Binary alloy on the hcp lattice, with V₁, V₁′, V₄, W₁ and W₂

The infinite hcp lattice consists of the integer points (x, y, z) with x − y ≡ 0 mod 3 for even z and x − y ≡ 1 mod 3 for odd z, with metric R² = x² + xy + y² + 2z². Each site has an occupation n = 0 or 1, and H = Σ V nᵢnⱼ + Σ W nᵢnⱼnₖ, counting each pair once, with couplings labelled by symmetry class. A solute atom has n = 1, and a host atom n = 0. W₁ acts on every image of the equilateral triangle (0,0,0), (1,1,0), (−1,2,0) (1 per site). W₂ acts on every image of the equilateral triangle (0,0,0), (1,1,0), (1,0,1) (6 per site).

class | R² | example | pairs per site
1 | 3 | (0,0,0) to (1,1,0), Δz = 0 | 3
1′ | 3 | (0,0,0) to (1,0,1), Δz = ±1 | 3
4 | 9 | (0,0,0) to (2,1,1), Δz = ±1 | 6

Bound the least energy per site E₀ at each concentration θ from 0 to 1, for (V₁, V₁′, V₄, W₁, W₂) = (3, 3, 2, −1, 1), (6, 5, 1, 1, 2) and (5, −1, 1, −1, 1).

With spatial averages θ = ⟨n⟩, P = ⟨nᵢnⱼ⟩ and T = ⟨nᵢnⱼnₖ⟩, the energy per site is E = 3V₁P₁ + 3V₁′P₁′ + 6V₄P₄ + W₁T₁ + 6W₂T₂. An inequality that holds in every state of a small cluster can be averaged over all the cluster's symmetry images. That makes it a linear constraint on these moments in any configuration, periodic or not. Below, a, b, c, … are the values on a cluster's sites, in order, and brackets give the classes of their pairs. Coexisting domains of two structures attain the chord between their points (θ, E). Kanamori's method proves a chord to be E₀ by writing E minus the chord as a sum of nonnegative terms.

For (3, 3, 2, −1, 1), E = 9P₁ + 9P₁′ + 12P₄ − T₁ + 6T₂. A search of periodic cells suggests these structures, with moments (θ, P₁, P₁′, P₄, T₁, T₂):
I: the pure host; (0, 0, 0, 0, 0, 0); E = 0
II: solute atoms only at (0,0,0), (0,2,1), with periods (0,0,2), (2,2,0), (−2,4,0) (8-site cell, D0₁₉ order); (1/4, 0, 0, 0, 0, 0); E = 0
III: solute atoms only where z ≡ 0 mod 2 (2-site cell, space group P-6m2); (1/2, 1/2, 0, 0, 1/2, 0); E = 4
IV: host atoms only where 2x + 3z ≡ 0, 2 mod 6 (6-site cell, space group P-62m); (2/3, 1/2, 1/3, 1/3, 1/2, 1/6); E = 12
V: host atoms only at (0,0,0), (0,2,1), with periods (0,0,2), (2,2,0), (−2,4,0) (8-site cell, D0₁₉ order); (3/4, 1/2, 1/2, 1/2, 1/4, 1/4); E = 65/4
VI: the pure solute; (1, 1, 1, 1, 1, 1); E = 35

On the equilateral triangle a (0,0,0), b (1,1,0), c (−1,2,0) [all pairs in class 1; abc in T₁], ⟨ab(1−c) + ac(1−b) + bc(1−a)⟩ = 3P₁ − 3T₁, so L₁ = P₁ − T₁ ≥ 0.
Chord I–II is exact, as E = L₁ + 8P₁ + 9P₁′ + 12P₄ + 6T₂ ≥ 0.
On the 9-site cluster a (2,−1,0), b (0,0,0), c (1,1,0), d (−1,2,0), e (0,3,0), f (1,0,1), g (−1,1,1), k (2,1,1), l (0,2,1), add these lines, whose means follow the arrows:
  4k − 3(a + e) − 4(b + c + d) − 6(f + g + l) → −32θ
  4(fg + fl + gl) + 2(bc + bd + cd) + ab + ac + ce + de − 2(fk + kl) → 18P₁
  2(af + bf + bg + cf + ck + cl + dg + dl + el) → 18P₁′
  6(al + ef) + 4(ag + eg) + 2(bk + dk) → 24P₄
  2(bl + cg + df) − 3(ak + ek) → 0, in a further class 2, with R² = 6
  ad + be − 2gk → 0, in a further class 4′, with R² = 9
  −2bcd → −2T₁
  −(cfk + ckl) → −2T₂
Over 2⁹ states the least sum is −8, so L₂ = 4 − 16θ + 9P₁ + 9P₁′ + 12P₄ − T₁ − T₂ ≥ 0.
Chord II–III is exact, as E − (16θ − 4) = L₂ + 7T₂ ≥ 0.
On (0,0,0), (2,1,1) [in class 4], L₃ = ⟨(1−a)(1−b)⟩ = 1 − 2θ + P₄ ≥ 0.
On (0,0,0), (1,1,0), (1,0,1) [ab in class 1; ac, bc in 1′; abc in T₂], L₄ = ⟨(1−a)(1−b)(1−c)⟩ = 1 − 3θ + P₁ + 2P₁′ − T₂ ≥ 0.
On the rhombus a (0,0,0), b (1,1,0), c (0,−1,1), d (1,0,1) [ad in 1′; bc in 4; abd, acd in T₂], L₅ = ⟨abcd + a(1−b)(1−c)(1−d) + (1−a)(1−b)(1−c)⟩ = 1 − 2θ − P₁′ + P₄ + 2T₂ ≥ 0.
Chord III–IV is exact, as E − (48θ − 20) = L₁ + 5L₃ + 8L₄ + 7L₅ ≥ 0.
On the sites of L₄, ⟨a(1−b)(1−c) + b(1−a)(1−c)⟩ = 2θ − 2P₁ − 2P₁′ + 2T₂, so L₆ = θ − P₁ − P₁′ + T₂ ≥ 0.
On the sites of L₁, L₇ = ⟨(1−a)(1−b)(1−c)⟩ = 1 − 3θ + 3P₁ − T₁ ≥ 0.
Chord IV–V is exact, as E − (51θ − 22) = 6L₃ + 9L₄ + 6L₅ + 3L₆ + L₇ ≥ 0.
On (0,0,0), (1,1,0) [in class 1], L₈ = ⟨(1−a)(1−b)⟩ = 1 − 2θ + P₁ ≥ 0.
Chord V–VI is exact, as E − (75θ − 40) = 12L₃ + 15L₄ + 21L₆ + L₇ + 12L₈ ≥ 0.

The formation energies E − 35θ are −35/4 (II), −27/2 (III), −34/3 (IV) and −10 (V). A linear program at fixed θ also bounds E₀, starting from the range that the one-site moment leaves each term alone (Fréchet's inequalities). The table gives its bound at the θ of II, III, IV and V as larger clusters are admitted, and the worst gap there, relative to the 33/8 by which III beats a random arrangement with the same θ, which has E = 65/8.

θ | 1/4 | 1/2 | 2/3 | 3/4 | gap
each term alone (Fréchet) | −1/4 | −1/2 | 28/3 | 63/4 | 109%
plus L on ≤ 3 sites | 0 | 3 | 10 | 65/4 | 48%
plus L on ≤ 4 sites | 0 | 4 | 12 | 65/4 | 0
plus L on ≤ 9 sites | 0 | 4 | 12 | 65/4 | 0

For (6, 5, 1, 1, 2), E = 18P₁ + 15P₁′ + 6P₄ + T₁ + 12T₂. The candidates are:
I: θ = 0, E = 0
II: θ = 1/4, E = 0
VII: solute atoms only where x + y ≡ 0 mod 2 (4-site cell, B19 order); (1/2, 1/6, 1/6, 1/6, 0, 0); E = 13/2
VIII: host atoms only where 2x − 5y ≡ 0, 3, 11, 14, 15, 23 mod 24 (16-site cell, space group Cmcm); (5/8, 5/12, 1/4, 5/12, 1/4, 1/24); E = 29/2
IX: host atoms only at (0,0,0), (2,2,0), (1,4,0), (4,0,1), (5,1,1), (0,2,1), with periods (0,0,2), (3,3,0), (−3,6,0) (18-site cell, space group P6₃/mmc); (2/3, 4/9, 1/3, 4/9, 2/9, 1/9); E = 155/9
V: θ = 3/4, E = 91/4
VI: θ = 1, E = 52

Chord I–II is exact, as E = 18P₁ + 15P₁′ + 6P₄ + T₁ + 12T₂ ≥ 0.
On the rhombus a (0,0,0), b (1,1,0), c (0,−1,1), d (1,0,1) [ab, cd in 1; ac, ad, bd in 1′; bc in 4], the integer N = a+b+c+d has ⟨N⟩ = 4θ and ⟨N²⟩ = 4θ + 4P₁ + 6P₁′ + 2P₄, so (N−1)(N−2) ≥ 0 gives L₉ = 1 − 4θ + 2P₁ + 3P₁′ + P₄ ≥ 0.
On the tetrahedron a (0,0,0), b (1,1,0), c (−1,2,0), d (0,−1,1) [ab, ac, bc in 1; ad in 1′; bd, cd in 4], N = a+b+c+d has ⟨N⟩ = 4θ and ⟨N²⟩ = 4θ + 6P₁ + 2P₁′ + 4P₄, so (N−1)(N−2) ≥ 0 gives L₁₀ = 1 − 4θ + 3P₁ + P₁′ + 2P₄ ≥ 0.
On the regular tetrahedron a (2,−1,0), b (0,0,0), c (1,1,0), d (1,0,1) [ab, ac, bc in 1; ad, bd, cd in 1′], N = a+b+c+d has ⟨N⟩ = 4θ and ⟨N²⟩ = 4θ + 6P₁ + 6P₁′, so (N−1)(N−2) ≥ 0 gives L₁₁ = 1 − 4θ + 3P₁ + 3P₁′ ≥ 0.
Chord II–VII is exact, as E − (26θ − 13/2) = (3/2)L₉ + (9/4)L₁₀ + (11/4)L₁₁ + T₁ + 12T₂ ≥ 0.
On the regular tetrahedron a (2,−1,0), b (0,0,0), c (1,1,0), d (1,0,1) [ad, bd, cd in class 1′; abd, acd, bcd in T₂], L₁₂ = ⟨abcd + d(1−a)(1−b)(1−c)⟩ = θ − 3P₁′ + 3T₂ ≥ 0.
On the regular octahedron a (0,0,0), b (1,1,0), c (−1,2,0), d (1,0,1), e (−1,1,1), f (0,2,1), add:
  −(a + b + c + d + e + f) → −6θ
  ab + ac + bc + de + df + ef → 6P₁
  −2(abc + def) → −4T₁
  abd + ace + ade + bcf + bdf + cef → 6T₂
Over 2⁶ states the least sum is −2, so L₁₃ = 1 − 3θ + 3P₁ − 2T₁ + 3T₂ ≥ 0.
On a (2,−1,0), b (0,0,0), c (3,0,0), d (1,1,0), e (−1,2,0), f (2,2,0), g (0,3,0), k (1,0,1), l (2,1,1), m (0,2,1), add:
  −(a + b + c + e + f + g) − 6(k + l + m) − 8d → −32θ
  2(kl + km + lm) − 2(ac + be + fg) → 0, in class 1
  2(dk + dl + dm) → 6P₁′
  am + bl + cm + el + fk + gk → 6P₄
  2(acd + bde + dfg) → 6T₁
  2(abk + cfl + egm) + adk + bdk + cdl + dem + dfl + dgm → 12T₂
Over 2¹⁰ states the least sum is −14, so L₁₄ = 7 − 16θ + 3P₁′ + 3P₄ + 3T₁ + 6T₂ ≥ 0.
Chord VII–VIII is exact, as E − (64θ − 51/2) = (69/4)L₄ + (9/2)L₅ + (11/2)L₁₂ + (1/4)L₁₃ + (1/2)L₁₄ ≥ 0.
Chord VIII–IX is exact, as E − ((196/3)θ − 79/3) = 19L₄ + 5L₅ + L₆ + 6L₁₂ + (1/3)L₁₄ ≥ 0.
On the sites of L₁, ⟨a(1−b)(1−c) + b(1−a)(1−c) + c(1−a)(1−b)⟩ = 3θ − 6P₁ + 3T₁, so L₁₅ = θ − 2P₁ + T₁ ≥ 0.
Chord IX–V is exact, as E − ((199/3)θ − 27) = 21L₄ + 6L₅ + L₆ + (20/3)L₁₂ + L₁₅ ≥ 0.
Chord V–VI is exact, as E − (117θ − 65) = 6L₃ + 27L₄ + 39L₆ + 32L₈ + L₁₅ ≥ 0.
The formation energies E − 52θ are −13 (II), −39/2 (VII), −18 (VIII), −157/9 (IX) and −65/4 (V).

For (5, −1, 1, −1, 1), E = 15P₁ − 3P₁′ + 6P₄ − T₁ + 6T₂. The candidates are:
I: θ = 0, E = 0
X: solute atoms only where y ≡ 0 mod 4 (8-site cell, space group Pmma); (1/4, 0, 1/12, 0, 0, 0); E = −1/4
XI: solute atoms only where y ≡ 0 mod 3 (6-site cell, space group Cmcm); (1/3, 0, 1/9, 1/9, 0, 0); E = 1/3
VII: θ = 1/2, E = 3
XII: host atoms only where y ≡ 0 mod 3 (6-site cell, space group Cmcm); (2/3, 1/3, 4/9, 4/9, 0, 2/9); E = 23/3
V: θ = 3/4, E = 41/4
VI: θ = 1, E = 23

Chord I–X is exact, as E + θ = L₁ + L₁₂ + 14P₁ + 6P₄ + 3T₂ ≥ 0.
On a (2,−1,0), b (0,0,0), c (3,0,0), d (1,1,0), e (−1,2,0), f (2,2,0), g (0,3,0), k (3,−1,1), l (1,0,1), m (−1,1,1), o (2,1,1), p (0,2,1), r (1,3,1), add:
  −2(k + m + r) − 4(a + b + c + e + f + g + l + o + p) − 6d → −48θ
  4(ac + be + fg) + 3(ad + bd + cd + de + df + dg) + 2(ab + cf + eg + kl + ko + lm + mp + or + pr) → 48P₁
  4(ap + bo + cp + eo + fl + gl) + 2(am + bk + cr + er + fk + gm) → 36P₄
  −2(klo + lmp + opr) − 4(acd + bde + dfg) → −18T₁
  2(dlo + dlp + dop) + adl + bdl + cdo + dep + dfo + dgp → 12T₂
Over 2¹³ states the least sum is −12, so L₁₆ = 2 − 8θ + 8P₁ + 6P₄ − 3T₁ + 2T₂ ≥ 0.
Chord X–XI is exact, as E − (7θ − 2) = L₁₂ + L₁₆ + 7P₁ + 2T₁ + T₂ ≥ 0.
Chord XI–VII is exact, as E − (16θ − 5) = 2L₇ + 3L₁₀ + 2L₁₂ + T₁ ≥ 0.
On the sites of L₁₀, N = a+b+c+d has ⟨N⟩ = 4θ and ⟨N²⟩ = 4θ + 6P₁ + 2P₁′ + 4P₄, so (N−2)(N−3) ≥ 0 gives L₁₇ = 3 − 8θ + 3P₁ + P₁′ + 2P₄ ≥ 0.
Chord VII–XII is exact, as E − (28θ − 11) = 2L₇ + 2L₁₂ + 3L₁₇ + T₁ ≥ 0.
Chord XII–V is exact, as E − (31θ − 13) = L₇ + 3L₈ + 2L₁₂ + 3L₁₇ ≥ 0.
Chord V–VI is exact, as E − (51θ − 28) = 6L₃ + 3L₄ + 9L₆ + L₇ + 18L₈ ≥ 0.
The formation energies E − 23θ are −6 (X), −22/3 (XI), −17/2 (VII), −23/3 (XII) and −7 (V). At θ = 1/2 the linear program's bound, with Fréchet's inequalities always kept, drops from 3 to 2 without L₇ and 13/5 without L₁₂. No other single L matters there.

The searches whose results were kept took 2 s.